Ground-state bootstrap of a soft mode with two components

On the whole of ℝ², with ħ = 1, H = ½(p_x² + p_y²) + V and
  V = 0.5(x² + y²) − 0.1(x² + y²)² − 2x²y² + 0.25(x² + y²)³ − 2x².
Bound the ground energy E₀ on both sides.

Bounds, including derived ones, are rounded outwards (lower ones down, upper ones up). Widths, growth factors and percentages come from the printed numbers, and keep two significant digits.

Expanded, V = 0.25x⁶ + 0.75x⁴y² + 0.75x²y⁴ + 0.25y⁶ − 0.1x⁴ − 2.2x²y² − 0.1y⁴ − 1.5x² + 0.5y². The ground state is invariant under y → −y and x → −x. The partial derivatives of V are
  V_x = 1.5x⁵ + 3x³y² + 1.5xy⁴ − 0.4x³ − 4.4xy² − 3x
  V_y = 1.5x⁴y + 3x²y³ + 1.5y⁵ − 4.4x²y − 0.4y³ + y
Stationarity, ⟨[H, O]⟩ = 0, gives
  O = xp_x: ⟨p_x²⟩ = 1.5⟨x⁶⟩ + 3⟨x⁴y²⟩ + 1.5⟨x²y⁴⟩ − 0.4⟨x⁴⟩ − 4.4⟨x²y²⟩ − 3⟨x²⟩
  O = yp_y: ⟨p_y²⟩ = 1.5⟨x⁴y²⟩ + 3⟨x²y⁴⟩ + 1.5⟨y⁶⟩ − 4.4⟨x²y²⟩ − 0.4⟨y⁴⟩ + ⟨y²⟩
So E₀ = ⟨ε⟩, with ε = x⁶ + 3x⁴y² + 3x²y⁴ + y⁶ − 0.3x⁴ − 6.6x²y² − 0.3y⁴ − 3x² + y².

Every state has ⟨O†O⟩ ≥ 0, and the ground state also has ⟨O†[H, O]⟩ ≥ 0, as O cannot lower its energy. For O = ∂_x + W, with a polynomial W, these are ⟨P⟩ ≥ 0 and ⟨N⟩ ≥ 0, where
  P = xV_x + W² − W_x, N = ½V_xx − 2WV_x + 0.5|∇W|², and likewise in the other variables.

From below:
  O = ∂_x − 0.2x + 0.7x³ − 0.5xy²: P₁ = 1.99x⁶ + 2.3x⁴y² + 1.75x²y⁴ − 0.68x⁴ − 4.2x²y² − 5.06x² + 0.5y² + 0.2
  O = ∂_y − 0.2y + 0.7x²y + 0.7y³: P₂ = 1.99x⁴y² + 3.98x²y⁴ + 1.99y⁶ − 4.68x²y² − 0.68y⁴ − 0.7x² − 1.06y² + 0.2
  ε − 0.5P₁ − 0.5P₂ = 0.005x⁶ + 0.855x⁴y² + 0.135x²y⁴ + 0.005y⁶ + 0.04x⁴ − 2.16x²y² + 0.04y⁴ − 0.12x² + 1.28y² − 0.2
This equals −0.3 + Σ vᵀGv, where the positive pivots of G's Gaussian elimination show that it is a sum of squares:
  v = (x², 1), G = [0.04, −0.06; −0.06, 0.1], pivots ≈ 0.040, 0.010
  v = (xy², x³), G = [0.1704, −0.0285; −0.0285, 0.005], pivots ≈ 0.17, 2.3×10⁻⁴
  v = (y³, x²y, y), G = [0.005, −0.0177, 0.02; −0.0177, 0.912, −1.08; 0.02, −1.08, 1.28], pivots ≈ 0.0050, 0.85, 8.5×10⁻⁴
Hence E₀ ≥ −0.3.

From above:
  O = ∂_x + 2.4x: N₃ = −7.2x⁶ − 14.4x⁴y² − 7.2x²y⁴ + 5.67x⁴ + 25.62x²y² + 0.75y⁴ + 13.8x² − 2.2y² + 1.38
  O = ∂_y + 2.7y: N₄ = −8.1x⁴y² − 16.2x²y⁴ − 8.1y⁶ + 0.75x⁴ + 28.26x²y² + 5.91y⁴ − 2.2x² − 6y² + 4.145
  −ε − 0.152N₃ − 0.177N₄ = 0.0944x⁶ + 0.6225x⁴y² + 0.9618x²y⁴ + 0.4337y⁶ − 0.69459x⁴ − 2.29626x²y² − 0.86007y⁴ + 1.2918x² + 0.3964y² − 0.943425
This equals −1.04 + Σ vᵀGv:
  v = (y², 1), G = [0.07593, −0.0713; −0.0713, 0.096575], pivots ≈ 0.076, 0.030
  v = (xy², x³, x), G = [0.8458, 0.2795, −1.04313; 0.2795, 0.0944, −0.347295; −1.04313, −0.347295, 1.2918], pivots ≈ 0.85, 0.0020, 0.0020
  v = (y³, x²y, y), G = [0.4337, 0.058, −0.468; 0.058, 0.0635, −0.105; −0.468, −0.105, 0.539], pivots ≈ 0.43, 0.056, 0.0017
Hence E₀ ≤ 1.04.

From below:
  O = ∂_x − 0.9x + x³ + 0.2xy²: P₅ = 2.5x⁶ + 3.4x⁴y² + 1.54x²y⁴ − 2.2x⁴ − 4.76x²y² − 5.19x² − 0.2y² + 0.9
  O = ∂_x − 0.9x + 1.1x³ − 0.5xy²: N₆ = −3.3x⁸ − 5.1x⁶y² − 0.3x⁴y⁴ + 1.5x²y⁶ + 3.58x⁶ + 14.68x⁴y² − 1.7x²y⁴ + 15.075x⁴ − 7.57x²y² + 0.875y⁴ − 8.97x² − 1.75y² − 1.095
  O = ∂_y + 0.9y − 0.1x²y + 0.6y³: P₇ = 1.51x⁴y² + 2.88x²y⁴ + 1.86y⁶ − 4.58x²y² + 0.68y⁴ + 0.1x² + 0.01y² − 0.9
  O = ∂_y + 0.4y − 0.4x²y + 1.2y³: N₈ = 1.2x⁶y² − 1.2x⁴y⁴ − 6x²y⁶ − 3.6y⁸ − 4.72x⁴y² + 7.84x²y⁴ − 0.24y⁶ + 0.83x⁴ + 7.7x²y² + 8.15y⁴ − 2.36x² + 0.04y² + 0.58
  ε − 0.499P₅ − 0.013N₆ − 0.497P₇ − 0.0025N₈ = 0.0429x⁸ + 0.0633x⁶y² + 0.0069x⁴y⁴ − 0.0045x²y⁶ + 0.009y⁸ − 0.29404x⁶ + 0.37389x⁴y² + 0.80268x²y⁴ + 0.07618y⁶ + 0.59975x⁴ − 1.86934x²y² − 0.66971y⁴ − 0.33738x² + 1.11748y² + 0.010985
This equals −0.12 + Σ vᵀGv:
  v = (y⁴, x²y², x⁴, y², x², 1), G = [0.009, −0.01636, −0.01914, −0.03491, 0.0646, −0.0158; −0.01636, 0.04518, 0.03165, 0.077125, −0.1002, −0.00556; −0.01914, 0.03165, 0.0429, 0.070395, −0.14702, 0.04586; −0.03491, 0.077125, 0.070395, 0.15089, −0.2302105, 0.02424; 0.0646, −0.1002, −0.14702, −0.2302105, 0.50803, −0.174335; −0.0158, −0.00556, 0.04586, 0.02424, −0.174335, 0.130985], pivots ≈ 0.0090, 0.015, 0.0016, 0.0027, 6.5×10⁻⁴, 0.0046
  v = (xy², x), G = [0.04561, −0.02243; −0.02243, 0.01129], pivots ≈ 0.046, 2.6×10⁻⁴
  v = (y³, x²y, y), G = [0.146, 0.251, −0.3945; 0.251, 0.4335, −0.6803; −0.3945, −0.6803, 1.069], pivots ≈ 0.15, 0.0020, 8.5×10⁻⁴
  v = (xy³, xy), G = [0.02822, −0.01419; −0.01419, 0.007661], pivots ≈ 0.028, 5.3×10⁻⁴
Hence E₀ ≥ −0.12.

Give weight 1 to x and y and weight 3 to each momentum. Both conditions, for all O up to a total weight, and stationarity, for products of two such O, form a semidefinite program in the moments. Its least and greatest ⟨H⟩ bound E₀, and its duals are checked exactly. The width between the bounds is relative to the zero-point energy, E₀ − min V ≈ 2.01.

constraints | free moments | lower | upper | width | seconds
⟨V⟩ with position moments only | 9 | −1.9029 | none | — | 0.02
weight 3, without ⟨O†[H, O]⟩ ≥ 0 | 9 | −0.26 | none | — | 0.02
weight 3 (12 operators) | 12 | −0.26 | 0.92 | 0.59 | 0.05
weight 4 (21 operators) | 21 | 0.010 | 0.45 | 0.22 | 0.08
weight 5 (33 operators) | 31 | 0.095 | 0.25 | 0.077 | 0.1
weight 6 (51 operators) | 42 | 0.10808 | 0.178 | 0.035 | 0.3
weight 7 (75 operators) | 57 | 0.1086654 | 0.108703 | 1.9×10⁻⁵ | 0.8
weight 8 (105 operators) | 75 | 0.10866996 | 0.10867075 | 3.9×10⁻⁷ | 2
weight 9 (145 operators) | 93 | 0.10867013 | 0.10867014 | 5.0×10⁻⁹ | 7

Trial states give E₀ ≤ 0.1170 (Hartree product) and E₀ ≤ 0.10867015 (60 oscillator states a variable). The bootstrap's upper bound passes the first at weight 7.

With constraints left out at weight 7, each bound's distance from the opposite end of the best interval, [0.10867013, 0.10867014], grows by the factor in brackets:

restriction | lower | upper
no O above weight 3 mixes variables | 0.097 (×2500) | 0.25 (×4300)
⟨O†O⟩ only without momenta | 0.10789 (×160) | 0.1127 (×120)
⟨O†[H, O]⟩ ≥ 0 only to weight 6, stationarity kept | 0.108650 (×4.2) | 0.1110 (×71)
⟨O†O⟩ only to weight 6 | 0.10850 (×36) | 0.10945 (×24)
no O of weight 7 acts on x | 0.10833 (×72) | 0.169 (×1800)

The same constraints bound other means. The further columns are uncertified.

mean of | certified at weight 7 | a loose optimum at weight 3, without ⟨O†[H, O]⟩ ≥ 0 | Hartree product state
x² | [0.79827, 0.79832] | 1.23 | 0.79
y² | [0.33274, 0.33276] | 0.47 | 0.33
x²y² | [0.25341, 0.25343] | 0.57 | 0.26
x⁴ | [1.17402, 1.17411] | 1.50 | 1.15
p_x² | [0.74574, 0.74585] | 1.07 | 0.74

The variance of x is at least 0.798, so the dipole sum rule makes its polarizability at least 4 × 0.798² ≥ 2.547. A Gaussian with variances 0.45 and 0.3 gives E₀ ≤ 0.456, above the best upper bound by 17% of the zero-point energy. The harmonic approximation min V + ½Σω, with min V ≈ −1.903 and ω ≈ 2.15, 4.06, gives 1.202, which is provably too high.